Six quantum particles joined as a network of 10 bonds: bounds from springs

Six distinguishable particles of mass 1, except that numbers 2 and 4 have mass 4, move in the one-dimensional continuum at zero total momentum. They are bonded along 12, 14, 15, 23, 24, 25, 34, 35, 45, 56, and H = Σpᵢ²/2mᵢ + Σ_bonds v(r), with ħ = 1. Bound the ground-state energy E for v = √r and v = r³.

Bounds are rounded outwards (lower ones down, upper ones up), and the constants in their formulas in the safe direction. Percentages come from the printed numbers.

If the kinetic energy is at least Σap², with each p conjugate to its bond, then E is at least the sum of the lowest levels e(a) of ap² + v. The naive split divides each particle's 1/2m equally among its bonds. Any springs kr²/2 on the bonds give a split that wastes nothing: if their ground state has ⟨r²⟩ = (1/2)D on a bond, then a = kD²/2 and p = Σₗ⟨rₗ·r⟩pₗ/⟨r²⟩ (optimized Hall–Post). In the tables D, a and e are rounded down in turn, and sums count each bond of a row. For k = 1 the normal modes' z = ω² solve (4z − 5)(z − 3)²(4z² − 27z + 20) = 0, and are 0.847, 1.25, 3, 3, 5.90, so Σω = ΣD ≈ 7.93.
bonds | naive a | D | a
12, 14, 23, 34 | 1/6 + 1/32 = 19/96 | 0.75097 | 0.28197
15, 35 | 1/6 + 1/10 = 4/15 | 0.94007 | 0.44186
24 | 1/32 + 1/32 = 1/16 | 0.44721 | 0.09999
25, 45 | 1/32 + 1/10 = 21/160 | 0.66139 | 0.21871
56 | 1/10 + 1/2 = 3/5 | 1.27804 | 0.81669

For v = √r, scaling gives e(a) ≥ 1.05961 a^(1/5). The best springs obey k ∝ 1/D^(3/4), solved by iteration (0.04 s) and rounded.
bond | naive e | e at k = 1 | tuned k | D | a | e
12 (×4) | 0.7663 | 0.82259 | 0.62 | 0.95342 | 0.28179 | 0.82249
15 (×2) | 0.8134 | 0.89991 | 0.51 | 1.24713 | 0.39660 | 0.88067
24 | 0.6085 | 0.66855 | 1 | 0.50443 | 0.12722 | 0.70154
25 (×2) | 0.7059 | 0.78184 | 0.69 | 0.83093 | 0.23820 | 0.79530
56 | 0.9567 | 1.01755 | 0.34 | 2.13499 | 0.77489 | 1.00691
Summing over bonds gives E ≥ 7.6690 (naive), 8.33996 (k = 1) and 8.35035 (tuned k). Parabolas α + 1.72 kr²/2 that touch v lie above it, so envelope theory gives Σα + (1/2)Σω ≤ 5.9075 + 3.0068 × √1.72, and E ≤ 9.8509. A Gaussian with variances sD has ⟨H⟩ ≤ 0.75170/s + 8.2442 s^(1/4), so E ≤ 8.4227 at s = 0.446. Write it as exp(−ρ²/4s). Any function of this hyperradius ρ sees at most −0.60136∇² + 5.7299 √ρ in 5 dimensions, the operator that reproduces those terms, so E ≤ 8.3979. A sum of 50 Gaussians reaches 8.3796 (14 s).
Thus 8.35035 ≤ E ≤ 8.3796. Relative to the best upper bound, the three splits fall short by 8.5%, 0.47% and 0.35%, and the envelope misses by 18%. Tuning the springs closes 26% of the gap left at k = 1.

For v = r³, scaling gives e(a) ≥ 1.02294 a^(3/5). The best springs obey k ∝ √D, solved by iteration (0.04 s) and rounded.
bond | naive e | e at k = 1 | tuned k | D | a | e
12 (×4) | 0.3870 | 0.47859 | 0.81 | 0.83421 | 0.28184 | 0.47846
15 (×2) | 0.4628 | 0.62664 | 0.89 | 1.02178 | 0.46459 | 0.64579
24 | 0.1938 | 0.25693 | 0.64 | 0.52270 | 0.08742 | 0.23703
25 (×2) | 0.3024 | 0.41093 | 0.76 | 0.73973 | 0.20793 | 0.39865
56 | 0.7529 | 0.90590 | 1 | 1.28916 | 0.83096 | 0.91537
Summing over bonds gives E ≥ 4.0251 (naive), 5.15233 (k = 1) and 5.15512 (tuned k). Parabolas α + 2.02 kr²/2 that touch v lie below it, so envelope theory gives Σα + (1/2)Σω ≥ −0.8664 + 3.6348 × √2.02, and E ≥ 4.2996. A Gaussian with variances sD has ⟨H⟩ ≤ 0.908716/s + 13.1293 s^(3/2), so E ≤ 5.1837 at s = 0.292. Functions of its hyperradius see at most −0.726973∇² + 1.02845 ρ³ in 5 dimensions, so E ≤ 5.1714. A sum of 50 Gaussians reaches 5.1652 (3.1 s).
Thus 5.15512 ≤ E ≤ 5.1652. Relative to the best upper bound, the three splits fall short by 22%, 0.25% and 0.20%, and the envelope misses by 17%. Tuning the springs closes 22% of the gap left at k = 1.